Zero-point isotope shift between ¹⁹⁷Au²⁸Si and ¹⁹⁷Au²⁹Si

The ²Π state of ¹⁹⁷Au²⁸Si, not rotating and with electron spin ignored, is modelled in cm⁻¹ on the whole line by

H = −1.54832 d²/dx² + V, V = 22990y² + 200y³ + 1600y⁴ − 500y⁵, y = 1 − e⁻ˣ < 1.

Here x = 1.5(r − 2.252) for a bond length r in Å, and the reduced mass 24.4973 u gives the kinetic coefficient K = 1.54832. V was fitted to CCSD(T)/def2-TZVPP energies from 2.05 to 2.61 Å (rms error 1 cm⁻¹ about its unrounded minimum) and made to keep a single well outside that range; the rounded numbers define H.

For ¹⁹⁷Au²⁹Si (reduced mass 25.2603 u) V is the same and K = 1.50155. With E(K) the lowest eigenvalue, bound Δ = E(1.54832) − E(1.50155), and the rms spread of r in ¹⁹⁷Au²⁸Si. All claims are about this model, not about experiment.

Bounds, including derived ones and any figure marked "at least", are rounded outwards (lower ones down, upper ones up). Percentages of Δ come from the printed bounds, and ⟨V⟩ is the printed upper bound less the kinetic energy.

Sturm's theorem gives V ≥ 22998(y + 2×10⁻⁵)² − 0.04, a Morse curve, so at each K used below

E(K) ≥ 1.00002√(22998K) − K/4 − 0.04.

This is 188.2782 for ¹⁹⁷Au²⁸Si and 185.4179 for ¹⁹⁷Au²⁹Si. The state exp(−px − be⁻ˣ) has kinetic energy Kp/2. For ¹⁹⁷Au²⁸Si, p = 121.5 and b = 122 give 94.060440 and ⟨V⟩ ≈ 94.305246, so E ≤ 188.365686, with energy variance 0.05342. For ¹⁹⁷Au²⁹Si, p = 123.3 and b = 123.8 give 92.570558 and ⟨V⟩ ≈ 92.932885, so E ≤ 185.503443, with energy variance 0.04723. From V ≥ 23000y² − 1, the next levels are at least 561.6 and 553.1. Temple's inequality subtracts 0.05342/373.23 and 0.04723/367.60, leaving the lower bounds 188.365542 and 185.503313.

Subtracting gives 2.77 ≤ Δ ≤ 2.95 with the Morse bound. But H is linear in K, so E(K) is concave, and the slope Δ/0.04677 lies between those of chords reaching a distance h further out on either side, to fictitious masses. Errors in E are then multiplied by 0.04677/h, while curvature costs more as h grows. With h = 0.06, the Morse formula gives E(1.60832) ≥ 191.8847 and E(1.44155) ≥ 181.6822, so

(191.8847 − 188.365686)/0.06 ≤ Δ/0.04677 ≤ (185.503443 − 181.6822)/0.06, or 2.74 ≤ Δ ≤ 2.98.

The table repeats this with three grades of bound on E, each also calculated at the fictitious masses. The last multiplies the trial state by a sextic in y (5 ms per mass), which gives [188.3656081, 188.3656082] and [185.5033634, 185.5033635] for the two real ones.

Δ from | Morse | Temple | Temple, 7 functions
subtraction | [2.77, 2.95] | [2.86209, 2.86238] | [2.8622446, 2.8622448]
h = 0.8 | [2.53, 3.44] | [2.54, 3.43] | [2.54, 3.43]
h = 0.2 | [2.73, 3.01] | [2.75, 2.99] | [2.75, 2.99]
h = 0.06 | [2.74, 2.98] | [2.81, 2.92] | [2.81, 2.92]
h = 0.02 | [2.62, 3.10] | [2.830, 2.895] | [2.831, 2.895]
h = 0.003 | [1.4, 4.3] | [2.836, 2.889] | [2.839, 2.886]

With the Morse bound, subtraction (6.3% of Δ) beats the best chords (8.4%, at h = 0.06). With Temple's, subtraction (0.010% of Δ) beats the best chords (1.9%, at h = 0.003). With 7 functions, subtraction (7.0×10⁻⁶% of Δ) beats the best chords (1.6%, at h = 0.003). The table's best ends give 2.8622446 ≤ Δ ≤ 2.8622448 cm⁻¹. The harmonic rule √22990·(√1.54832 − √1.50155) = 2.87140 is too high by at least 0.0091; less the Morse term 0.04677/4 it is 2.85971, too low by at least 0.0025.

The slope dE/dK is ⟨−d²/dx²⟩. Chords to K = 1.54832 ± 0.002, with 11 functions, put it between 60.711 and 60.751, so Heisenberg's inequality gives Var x ≥ 1/(4·60.751). In the other direction, the sum rule Σₙ(Eₙ − E₀)|x₀ₙ|² = 1.54832 gives Var x ≤ 1.54832/(E₁ − E₀). From V ≥ 23000y² − 1, E₂ ≥ 932, and Lehmann's method with 10 functions proves E₁ − E₀ ≥ 374.599. Dividing by the scale 1.5 Å⁻¹, the rms spread of r in ¹⁹⁷Au²⁸Si lies in [4.2766, 4.2861] pm. A grid solution has 4.2817 pm, with 0.41% of the sum rule beyond n = 1 (both uncertified). The harmonic value 4.27046 pm is too low by at least 0.0061 pm.

Gaps and ratios use the printed bounds unless stated. Intermediate decimals and uncertified values are each rounded from full precision.